A moment hierarchy for spins 1 on a polyhedron of 4 triangles, 4 quadrilaterals and 10 hexagons

All 28 sites have spin s = 1. H = Σ J Sᵢ·Sⱼ over 44 bonds:
J = 1 on the path 1–2–…–28, 1–3, 1–17, 2–14, 4–12, 5–11, 5–18, 6–19, 7–9, 8–21, 10–23, 12–25, 13–26, 15–28, 16–28, 19–27, 20–26, 22–24
It has 2.3×10¹³ states and 8 site symmetries. Enclose its ground-state energy E₀.

Bounds are rounded outwards (lower ones down, upper ones up). Gaps and percentages come from the printed bounds.

Luttinger–Tisza. As a matrix, J + diag(μ) ⪰ 0 for μ = 1.83 on {1,2,8,9,15,16,22,23}, 2.26 on {3,7,24,28}, 3 on {4,6,25,27}, 3.95 on {5,12,19,26}, 2.89 on {10,14,17,21} and 2.88 on {11,13,18,20}. Then H + ½Σ μSᵢ² is a sum of squares, and E₀ ≥ −½Σ μ s(s+1) = −½(8×1.83×2 + 4×2.26×2 + 4×3×2 + 4×3.95×2 + 4×2.89×2 + 4×2.88×2) ≥ −74.560. With s² instead, unentangled states have ⟨H⟩ ≥ −37.280.

Or split H into solvable pieces and their symmetry images, and add up the minima. S(A) sums the spins on the sites A:
  S₅·S(4,6,11,18) ≥ −1×(4 + 1) = −5; likewise S₁₂·S(4,11,13,25), S₁₉·S(6,18,20,27) and S₂₆·S(13,20,25,27)
  S₁₀·S(9,11,23) ≥ −1×(3 + 1) = −4; likewise S₁₄·S(2,13,15), S₁₇·S(1,16,18) and S₂₁·S(8,20,22)
  0.5 S(1,2,3)² ≥ 0; likewise S(7,8,9)², S(15,16,28)² and S(22,23,24)²
  S₃·S₄ ≥ −1×(1 + 1) = −2; likewise S₆·S₇, S₂₄·S₂₅ and S₂₇·S₂₈
Subtract the squares' s(s+1) terms, 6×2 = 12. So E₀ ≥ −4×5 − 4×4 − 4×2 − 12 = −56. Luttinger–Tisza's optimum would make S₅·S(4,6,11,18) ≈ −7.9, below its minimum.

Singlets on 1–2, 3–4, 5–18, 6–7, 8–9, 10–23, 11–12, 13–14, 15–28, 16–17, 19–27, 20–21, 22–24, 25–26 give E₀ ≤ −14×2 = −28.

Matrix-product states of spin 3 keeping 10, 30, 100 and 300 multiplets (46 s) certify E₀ ≤ −45.493, −46.406, −46.594 and −46.618. From below, minimize ⟨H⟩ over moments that obey ⟨O†O⟩ ≥ 0 for O in a growing span of operators, and two commutator conditions that any ground state meets. Quadratics are Sᵢ·Sⱼ, Sᵢ×Sⱼ and the symmetric traceless tensors SᵢᵃSⱼᵇ (also with i = j). Gaps are relative to the best trial energy, −46.618:
  the identity and the 28 spins, which is Luttinger–Tisza with the best μ (62 moments, <0.1 s): E₀ ≥ −74.327, gap 59%
  + quadratics on the 44 bonds (645 moments, 0.3 s): E₀ ≥ −49.799, gap 6.8%
  + ⟨[H, Sᵢ·Sⱼ×Sₖ]⟩ = 0 on connected sites, where it needs no new moments (645 moments, 0.4 s): no gain at this precision
  + ⟨[O†, [H, O]]⟩ ≥ 0 on bonds (657 moments, 0.8 s): no gain at this precision
So −1.7786 ≤ E₀/28 ≤ −1.6649. Entanglement gains at least −37.28 + 46.618 = 9.338, and the enclosure's width, 3.181, is 34% of that.

The quadratics gain 24.528 in reaching −49.799. That bound falls to −52.617 (11% of the gain lost) without Sᵢ·Sⱼ, falls to −66.315 (67% of the gain lost) without Sᵢ×Sⱼ and barely changes without the tensors.

Uncertified mean ⟨Sᵢ·Sⱼ⟩ in the last relaxation (trial state in brackets), for 68 of the 378 pairs:
  distance 1: −0.750 (0.093) on 4 pairs like 1–2, −0.836 (−1.034) on 8 pairs like 1–3, −1.334 (−1.331) on 8 pairs like 1–17, −1.361 (−1.252) on 4 pairs like 3–4, −1.199 (−1.166) on 8 pairs like 4–5, −1.218 (−1.179) on 8 pairs like 5–11, −1.166 (−1.077) on 4 pairs like 10–11
  distance 2: 0.565 (0.680) on 8 pairs like 1–4
  distance 3: −0.579 (−0.659) on 8 pairs like 1–5
  distance 4: 0.549 (0.603) on 8 pairs like 1–6
The pieces' gap of 20% arises as the trial state's unrounded correlations give S₅·S(4,6,11,18) ≈ −4.69 against −5, S₁₀·S(9,11,23) ≈ −3.74 against −4, 0.5 S(1,2,3)² ≈ 1.0 against 0 and S₃·S₄ ≈ −1.25 against −2.

With ⟨H⟩ at most the trial energy, quadratics and commutators certify that in any ground state ⟨Sᵢ·Sⱼ⟩, averaged over the 4 pairs like 1–2, is in [−1.737, 0.867], which leaves its sign open. Likewise S(S+1) ≤ 92.4, so the total spin is at most 9.